A particle in a pentomino

A B ·
C D E

A to E are unit squares. Bound the lowest eigenvalue λ of the continuum −∇² in the lettered region, with ψ = 0 on its walls. Where is the coarse lower bound's slack?

Bounds are rounded outwards (lower ones down, upper ones up). Gaps come from the printed bounds.

Enlarging the region lowers λ, so the enclosing 3×2 box gives λ ≥ π²(1/9 + 1/4) ≥ 3.564. Rounding it into a disc of the same area 5 also lowers it (Faber–Krahn), so λ ≥ 2.4048²π/5 ≥ 3.633. Along a wall-to-wall chord of length ℓ, the kinetic energy is at least π²/ℓ² per unit probability. Summed over the axis-parallel chords through a point, 1/ℓ² is 1/9 + 1/4 = 13/36 in C and D; 1/4 + 1/4 = 1/2 in A and B; 1/9 + 1 = 10/9 in E. So λ ≥ 13π²/36 ≥ 3.564.

The inscribed 2×2 rectangle ABCD gives λ ≤ π²/2 ≤ 4.935. A better trial state mixes the normalized ground states of two rectangles, each extended by zero: u₁ on ABCD (2×2, level 4.935) and u₂ on CDE (3×1, level 10.97). Where they overlap, (∫uᵢuⱼ, ∫∇uᵢ·∇uⱼ) is (0.486, 1.74) for u₁u₂. These are rounded to the safe side, and ψ = 10u₁ + u₂ has ∫ψ² ≥ 110.72 and ∫|∇ψ|² ≤ 539.27, so λ ≤ 4.871.

Hersch's method gives each shared edge its own number p, and adds p∫ψ² over that edge to the energy on one side and −p∫ψ² on the other, which changes nothing in total. Each square then separates into intervals with these Robin coefficients at their ends (∞ at walls), and λ is at least the lowest square's level. The table gives each interval's two coefficients and its ground state, with rounded constants and coordinates measured within the square, and adds up the exact levels, each rounded down.

square | x ends: ground state | y ends: ground state | level ≥
A | (∞, −0.18): sin(1.45x) | (0.01, ∞): sin(1.58(1−y)) | 2.09 + 2.48 = 4.57
B | (0.18, ∞): sin(1.68(1−x)) | (−0.33, ∞): sin(1.33(1−y)) | 2.81 + 1.76 = 4.57
C | (∞, −0.16): sin(1.46x) | (∞, −0.01): sin(1.56y) | 2.13 + 2.44 = 4.57
D | (0.16, 2.34): sin(1.22(1−x) + 0.48) | (∞, 0.33): sin(1.76y) | 1.48 + 3.08 = 4.56
E | (−2.34, ∞): sinh(2.29(1−x)) | (∞, ∞): sin(πy) | −5.26 + 9.86 = 4.60

Hence λ ≥ 4.56, set by D. Subdividing tightens this. Each row below uses the optimal p on its grid for the lower bound, and Rayleigh–Ritz with piecewise biquadratic functions for the upper one. Graded parts grow as 1:3:5:… from both ends.

parts per side | numbers p | functions | lower | upper | gap/upper | time
1 | 5 | 11 | 4.57 | 4.77 | 4.2% | 7 ms
2 equal | 30 | 61 | 4.626 | 4.717 | 1.9% | 10 ms
4 equal | 140 | 281 | 4.664 | 4.707 | 0.91% | 20 ms
8 equal | 600 | 1201 | 4.684 | 4.704 | 0.43% | 60 ms
8 graded | 600 | 1201 | 4.6929 | 4.7019 | 0.19% | 60 ms
16 graded | 2480 | 4961 | 4.6989 | 4.7015 | 0.055% | 0.3 s

The certificate's 4.56 closes 87% of the gap between Faber–Krahn's 3.633 and the upper bound 4.7015.

With undivided squares, the best p makes all 5 levels equal, and their Lagrange multipliers act as probabilities. On the best trial state the 5 inequalities have a total slack of 4.7015 − 4.57 ≈ 0.13. The shares, uncertified, are:

square | multiplier | trial probability | slack
D | 32.1% | 30.1% | 78.0%
B | 24.4% | 24.4% | 10.7%
C | 20.6% | 22.6% | 0.4%
A | 21.0% | 21.9% | 1.1%
E | 1.9% | 1.0% | 9.8%